Free energy of the three-species Widom–Rowlinson gas on the square lattice with axial second neighbours

The infinite square lattice with axial second neighbours has a site at each integer (x,y). Bonds join sites that differ by (1,0), (0,1) or (2,0). Each site is empty (0, with n = 0) or holds a particle a, b or c (n = 1). cᵢⱼ is 1 for two particles of different species and otherwise 0. The Boltzmann weight has a factor (1 − cᵢⱼ) for each bond and (3/2)^nᵢ for each site. Z sums these weights on a box of N sites with free boundaries. Bound p = lim (ln Z)/N, which is −βf per site.

Bounds are rounded outwards (lower ones down, upper ones up). Gaps and percentages come from the printed numbers.

Give the states 0, a, b, c independent probabilities (2/5, 0, 3/5, 0) on every site, which breaks no exclusion. By Gibbs–Bogoliubov, p is at least any state's entropy plus its mean log weight, here 0.6730 + (3/5) ln(3/2), so p ≥ 0.9162.

Order the sites by y, then x, and write the weight as a product of one factor W per site, which depends on that site and on a few earlier ones, its shield. Summing over the last site turns its W into a number R(shield), and so on backwards, so each site multiplies Z by between min R and max R. Moving a positive factor from some sites in one W to their translates in another leaves p unchanged, and can make R more even. Site 0 is the origin, and its shield is the first k of 1, 2, … = (−1,0), (−2,0), (0,−1), (2,−1), (1,−1), (3,−1), (4,−1), (5,−1), (−3,0), (6,−1). Shield states are listed up to permuting the species. States that break an exclusion within the shield cannot occur, and are left out.

With nothing moved, only the sites that interact with site 0 matter.
With the exclusion already obeyed on 1–2, W = (1 − c₀₁)(1 − c₀₂)(1 − c₀₃) · (3/2)^n₀, so R(000) = 1 + 3×3/2 = 11/2, R(0ab) = R(a0b) = R(aab) = 1, and otherwise R = 5/2.
Hence 1 ≤ e^p ≤ 11/2, and 0.000 ≤ p ≤ 1.705.

At k = 3, move factors from 1 to 0; 2 to 0; 3 to 0 and 1,2 to 0,1.
With the exclusion already obeyed on 1–2, W = (1 − c₀₁)(1 − c₀₂)(1 − c₀₃) · (3/2)^(−2n₀ + n₀n₁ + n₁ − n₁n₂ + n₂ + n₃), so R(000) = 1 + 3×4/9 = 7/3, R(00a) = R(0a0) = 3/2 + 2/3 = 13/6, R(0aa) = 9/4 + 1 = 13/4, R(0ab) = R(a0b) = R(aab) = 9/4, R(a00) = R(aa0) = 3/2 + 1 = 5/2, R(a0a) = R(aaa) = 9/4 + 3/2 = 15/4.
Hence 13/6 ≤ e^p ≤ 15/4, and 0.773 ≤ p ≤ 1.322.

Next, arbitrary moved factors are optimized for each side separately, the lower one by a local search, which tries breaking the symmetry only up to k = 9. The upper bound is then the Markov entropy decomposition, which replaces the entropy per site by that of a site given its shield. Gaps are relative to Δ ≈ 0.930, the midpoint of the best bounds.
k | shield states | p ≥ | p ≤ | gap/Δ | time
3 | 11 | 0.916 | 1.053 | 15% | 0.2 s
4 | 25 | 0.916 | 1.048 | 14% | 0.3 s
5 | 53 | 0.917 | 0.979 | 6.7% | 0.3 s
6 | 119 | 0.917 | 0.963 | 4.9% | 0.3 s
7 | 271 | 0.917 | 0.955 | 4.1% | 0.6 s
8 | 615 | 0.917 | 0.950 | 3.5% | 2 s
9 | 1,327 | 0.917 | 0.946 | 3.1% | 7 s
10 | 3,035 | 0.917 | 0.943 | 2.8% | 4 s

Adding (1,−1) at k = 5 divides the gap by 2.1, while adding (2,−1) at k = 4 removes 3.6% of it. The table's lower bounds first beat the product state's at k = 5. The table's best lower bound uses factors that break the symmetry as the product state does. The symmetric ones found give only 0.888. The Bethe approximation, 0.9221, is not excluded by the bounds. At k = 7, the upper bound is 1.705 with nothing moved, 1.220 with one-site factors, 1.014 with pairs, 0.963 with triples, 0.956 with four-site factors and 0.955 with all.

The local distribution that attains the k = 10 upper bound has, uncertified, ⟨nᵢ⟩ = 0.528, against 0.600 in the product state. With the weight (3/2)^(nᵢ) changed to w^(nᵢ), the bounds on p are these.
w | product state ≥ | k = 7 ≥ | k = 7 ≤
8/7 | 0.761 | 0.776 | 0.824
5/4 | 0.810 | 0.812 | 0.865
4/3 | 0.847 | 0.847 | 0.896
3/2 | 0.916 | 0.917 | 0.955
5/3 | 0.980 | 0.980 | 1.012
2 | 1.098 | 1.098 | 1.119
3 | 1.386 | 1.3862 | 1.3928